Weighted Anderson clusters for a spin-½ Heisenberg strip with four sites, one triangle and one square per cell

Each cell n ∈ ℤ has spins aₙ, bₙ, cₙ and dₙ of length ½ (ħ = 1), and

H = Σₙ [aₙ·bₙ + 2 (aₙ·dₙ + aₙ·aₙ₊₁ + dₙ·aₙ₊₁) + bₙ·cₙ + cₙ·dₙ].

Bound the ground-state energy per cell, e, by sharing each coupling among its copies in a finite cluster, equally and then optimally.

Gaps come from the printed, rounded bounds.

If the translates of K add up to H, then e is at least K's lowest level. All bounds are verified and rounded outwards. On the consecutive sites a₁, b₁, c₁, d₁, a₂ (written a₁…a₂), equal shares give

K = a₁·b₁ + 2 (a₁·d₁ + a₁·a₂ + d₁·a₂) + b₁·c₁ + c₁·d₁.

The sectors of K begin at −2.75 for total spin ½ (5 multiplets), −1.368 for 3/2 (4) and 2.25 for 5/2 (1). So e ≥ −2.75.

On d₁…a₃, equal shares give

K = a₂·b₂ + 2 (a₂·d₂ + a₂·a₃) + b₂·c₂ + c₂·d₂ + d₁·a₂ + d₂·a₃.

The sectors of K begin at −2.632 for total spin 0 (5 multiplets), −3.037 for 1 (9), −1.694 for 2 (5) and 2.25 for 3 (1). So e ≥ −3.037.

The lowest multiplet has ⟨d₁·a₂⟩ = −0.26 and ⟨d₂·a₃⟩ = 0.20. To first order, moving part of a positive coupling to a copy with a higher mean raises the level. Optimizing and rounding gives

K = a₂·b₂ + 2 a₂·d₂ + 2 a₂·a₃ + b₂·c₂ + c₂·d₂ + 0.05 d₁·a₂ + 1.95 d₂·a₃.

The sectors of K begin at −2.739 for total spin 0, −2.747 for 1, −1.370 for 2 and 2.25 for 3. So e ≥ −2.747.

Matrix-product states of bond dimension χ give e ≤ −2.318 (χ = 2), −2.622 (χ = 4), −2.6521 (χ = 8), −2.6536 (χ = 16) and −2.6537 (χ = 32 to 48). For 13 of the 30 clusters tried, picked by their results, the table has the lower bound with equal shares, that level's total spin, and the bound with optimized shares. A gap is the distance to −2.6537 as a fraction of |e| ≈ 2.6537.

cluster | spins | states | equal shares | total spin | gap | optimized | gap | time
a₁…a₂ | 5 | 32 | −2.75 | ½ | 3.6% | −2.75 | 3.6% | 0.01 s
d₁…a₃ | 6 | 64 | −3.037 | 1 | 14% | −2.747 | 3.5% | 0.03 s
c₁…a₃ | 7 | 128 | −3.148 | ½ | 19% | −2.747 | 3.5% | 0.05 s
a₁…d₂ | 8 | 256 | −2.915 | 0 | 9.8% | −2.744 | 3.4% | 0.07 s
a₁…a₃ | 9 | 512 | −2.705 | ½ | 1.9% | −2.666 | 0.46% | 0.1 s
a₁…b₃ | 10 | 1024 | −2.795 | 0 | 5.3% | −2.666 | 0.46% | 0.2 s
b₁…c₃ | 10 | 1024 | −3.074 | 1 | 16% | −2.747 | 3.5% | 0.3 s
c₁…d₃ | 10 | 1024 | −3.163 | 0 | 19% | −2.744 | 3.4% | 0.2 s
d₁…a₄ | 10 | 1024 | −2.865 | 0 | 8.0% | −2.666 | 0.46% | 0.2 s
c₁…a₄ | 11 | 2048 | −2.926 | ½ | 10% | −2.666 | 0.46% | 0.2 s
b₁…a₄ | 12 | 4096 | −2.847 | 0 | 7.3% | −2.666 | 0.46% | 0.5 s
a₁…a₄ | 13 | 8192 | −2.688 | ½ | 1.3% | −2.6593 | 0.21% | 0.6 s
d₁…a₅ | 14 | 16384 | −2.801 | 0 | 5.6% | −2.6593 | 0.21% | 3 s

So −2.6593 ≤ e ≤ −2.6537. The lower bound comes from the row a₁…a₄, by a separate certificate that is not printed. Optimized, a₁…a₃ already beats the −2.688 of 13 spins with equal shares. The cluster b₁…c₃, which cuts a₁·b₁, a₁·d₁, a₁·a₂ on the left and a₃·d₃, a₃·a₄, c₃·d₃ on the right, leaves an optimized gap of 0.0933, which is 7.6 times the 0.0123 of d₁…a₄, which cuts a₁·d₁, a₁·a₂, c₁·d₁ on the left and a₄·b₄, a₄·d₄, a₄·a₅ on the right. On d₁…a₄ optimizing gains 0.199. With the rest kept equal, reweighting aₙ·bₙ, bₙ·cₙ and cₙ·dₙ alone recovers 4% of the unrounded gain; aₙ·dₙ, aₙ·aₙ₊₁ and dₙ·aₙ₊₁ alone, 92% (separate gains need not add up).

On d₁…a₅, the rounded shares below, listed from left to right, prove e ≥ −2.6594. This cluster's −2.6593 in the table above uses the shares before rounding. At the optimum, some state of the lowest level gives all copies of a term one mean. The means are uncertified.

term | copies' means at equal shares | new shares | common mean at the optimum | trial state
aₙ·bₙ | −0.28, −0.37, −0.31 | 0.02, 0.46, 0.52 | −0.405 | −0.404
aₙ·dₙ | −0.41, −0.55, −0.41 | 0.17, 0.96, 0.87 | −0.517 | −0.527
aₙ·aₙ₊₁ | −0.10, −0.10, −0.42 | 0.43, 0.97, 0.6 | −0.056 | −0.048
bₙ·cₙ | −0.55, −0.58, −0.49 | 0.16, 0.41, 0.43 | −0.540 | −0.547
cₙ·dₙ | −0.41, −0.40, −0.49 | 0.15, 0.45, 0.4 | −0.418 | −0.416
dₙ·aₙ₊₁ | −0.46, −0.06, 0.02, 0.15 | 0, 0.48, 0.96, 0.56 | −0.075 | −0.068

Periodic rings have the uncertified energies per cell −2.6533 for 3 cells (above [−2.6593, −2.6537]) and −2.653770 for 4 (inside).

With coupling J on aₙ·dₙ, aₙ·aₙ₊₁ and dₙ·aₙ₊₁, the cluster d₁…a₃ has these rounded best shares. The upper bounds use χ ≤ 16.

J | equal-share bound | shares of dₙ·aₙ₊₁ | e ≥ | e ≤
0.5 | −1.836 | 0, 0.5 | −1.809 | −1.795
1 | −2.188 | 0, 1 | −2.089 | −2.048
3 | −3.946 | 0, 3 | −3.460 | −3.318
4 | −4.875 | 0, 4 | −4.188 | −4.012